Positive operators on two qubits: is AB + BA ≥ 0?

X, Y, Z are Pauli matrices, and a string is a product of them. Show that A and B are nonnegative, and decide whether AB + BA ≥ 0, as it would be for numbers.
  (a) A = 6 + X₁X₂ − Z₂ + 4Z₁Z₂; B = 4 + Z₂ − 2X₁Z₂
  (b) A = 4 + X₁X₂ + 2Z₂ − Z₁Z₂; B = 2 + Z₂ + X₁Z₂
  (c) A = 10 + X₁X₂ + 4Z₂ − 4Z₁Z₂; B = 4 + 2Z₂ + 2X₁Z₂
  (d) A = 9 − X₁X₂ + 4Z₂ + 3Z₁Z₂; B = 7 + 4Z₂ − 3X₁Z₂

Bounds are rounded outwards (lower ones down, upper ones up).

(a) A sum Σ aP of mutually anticommuting strings squares to Σ a², so it is at least −√(Σ a²). Splitting the terms into such groups,
  X₁X₂ − Z₂ ≥ −√(1 + 1) = −√2
  4Z₁Z₂ ≥ −4
and A ≥ 2 − √2 ≥ 0.58. Likewise
  Z₂ − 2X₁Z₂ ≥ −3 (term by term)
and B ≥ 1. If A and B commuted, that would settle it. But AB − BA = −2iX₁Y₂ + 4iY₂ − 16iY₁.

Anticommuting pairs drop out of the symmetric product: AB + BA = 46 + 8X₁X₂ + 4X₁ + 4Z₂ + 8Z₁ + 32Z₁Z₂ − 24X₁Z₂. The question is whether M = AB + BA = 46 + 4H is nonnegative, where H = 2X₁X₂ + X₁ + Z₂ + 2Z₁ + 8Z₁Z₂ − 6X₁Z₂.

Take the state (unnormalized, with Z = 1 on ↑):
  |↑↑⟩ − 5|↑↓⟩ + 5|↓↑⟩ + 2|↓↓⟩ on sites 1 and 2, with ⟨X₁⟩ = −2/11, ⟨Z₁⟩ = ⟨Z₂⟩ = −3/55, ⟨X₁X₂⟩ = −46/55, ⟨X₁Z₂⟩ = 6/11, ⟨Z₁Z₂⟩ = −9/11
This gives ⟨H⟩ = 2·(−46/55) − 2/11 − 3/55 + 2·(−3/55) + 8·(−9/11) − 6·(6/11) = −651/55 ≤ −11.8363. Then ⟨M⟩ = 46 + 4·(−651/55) = −74/55 ≤ −1.3454, so the inequality is false. M's least eigenvalue (uncertified) is about −1.364.

(b) Grouping the terms,
  X₁X₂ + 2Z₂ ≥ −√(1 + 4) = −√5
  −Z₁Z₂ ≥ −1
and A ≥ 3 − √5 ≥ 0.76. Likewise
  Z₂ + X₁Z₂ ≥ −2 (term by term)
and B ≥ 0. But AB − BA = −2iX₁Y₂ − 2iY₂ − 2iY₁.

Now AB + BA = 20 + 4X₁X₂ + 4X₁ + 16Z₂ − 2Z₁ − 4Z₁Z₂ + 8X₁Z₂. The question is whether M = AB + BA = 20 + 2H is nonnegative, where H = 2X₁X₂ + 2X₁ + 8Z₂ − Z₁ − 2Z₁Z₂ + 4X₁Z₂.

Take the state:
  |↑↑⟩ − 4|↑↓⟩ − 7|↓↓⟩ on sites 1 and 2, with ⟨X₁⟩ = 28/33, ⟨Z₁⟩ = −16/33, ⟨Z₂⟩ = −32/33, ⟨X₁X₂⟩ = −7/33, ⟨X₁Z₂⟩ = −28/33, ⟨Z₁Z₂⟩ = 17/33
This gives ⟨H⟩ = 2·(−7/33) + 2·(28/33) + 8·(−32/33) + 16/33 − 2·(17/33) + 4·(−28/33) = −344/33 ≤ −10.4242. Then ⟨M⟩ = 20 + 2·(−344/33) = −28/33 ≤ −0.8484, so the inequality is false. M's least eigenvalue is about −0.866.

(c) Grouping the terms,
  X₁X₂ + 4Z₂ ≥ −√(1 + 16) = −√17
  −4Z₁Z₂ ≥ −4
and A ≥ 6 − √17 ≥ 1.87. Likewise
  2Z₂ + 2X₁Z₂ ≥ −4 (term by term)
and B ≥ 0. But AB − BA = −4iX₁Y₂ − 4iY₂ − 16iY₁.

Now AB + BA = 96 + 8X₁X₂ + 16X₁ + 72Z₂ − 16Z₁ − 32Z₁Z₂ + 40X₁Z₂. The question is whether M = AB + BA = 96 + 8H is nonnegative, where H = X₁X₂ + 2X₁ + 9Z₂ − 2Z₁ − 4Z₁Z₂ + 5X₁Z₂.

Take the state:
  |↑↓⟩ + 2|↓↓⟩ on sites 1 and 2, with ⟨X₁⟩ = 4/5, ⟨Z₁⟩ = −3/5, ⟨Z₂⟩ = −1, ⟨X₁X₂⟩ = 0, ⟨X₁Z₂⟩ = −4/5, ⟨Z₁Z₂⟩ = 3/5
This gives ⟨H⟩ = 2·(4/5) + 9·(−1) − 2·(−3/5) − 4·(3/5) + 5·(−4/5) = −63/5 = −12.6. Then ⟨M⟩ = 96 + 8·(−12.6) = −4.8, so the inequality is false. M's least eigenvalue is about −5.244.

(d) Grouping the terms,
  −X₁X₂ + 4Z₂ ≥ −√(1 + 16) = −√17
  3Z₁Z₂ ≥ −3
and A ≥ 6 − √17 ≥ 1.87. Likewise
  4Z₂ − 3X₁Z₂ ≥ −7 (term by term)
and B ≥ 0. But AB − BA = 8iX₁Y₂ − 6iY₂ − 18iY₁.

Now AB + BA = 158 − 14X₁X₂ − 24X₁ + 128Z₂ + 24Z₁ + 42Z₁Z₂ − 54X₁Z₂. The question is whether M = AB + BA = 158 + 2H is nonnegative, where H = −7X₁X₂ − 12X₁ + 64Z₂ + 12Z₁ + 21Z₁Z₂ − 27X₁Z₂.

Take the state:
  2|↑↓⟩ − |↓↓⟩ on sites 1 and 2, with ⟨X₁⟩ = −4/5, ⟨Z₁⟩ = 3/5, ⟨Z₂⟩ = −1, ⟨X₁X₂⟩ = 0, ⟨X₁Z₂⟩ = 4/5, ⟨Z₁Z₂⟩ = −3/5
This gives ⟨H⟩ = −12·(−4/5) + 64·(−1) + 12·(3/5) + 21·(−3/5) − 27·(4/5) = −407/5 = −81.4. Then ⟨M⟩ = 158 + 2·(−81.4) = −4.8, so the inequality is false. M's least eigenvalue is about −5.666.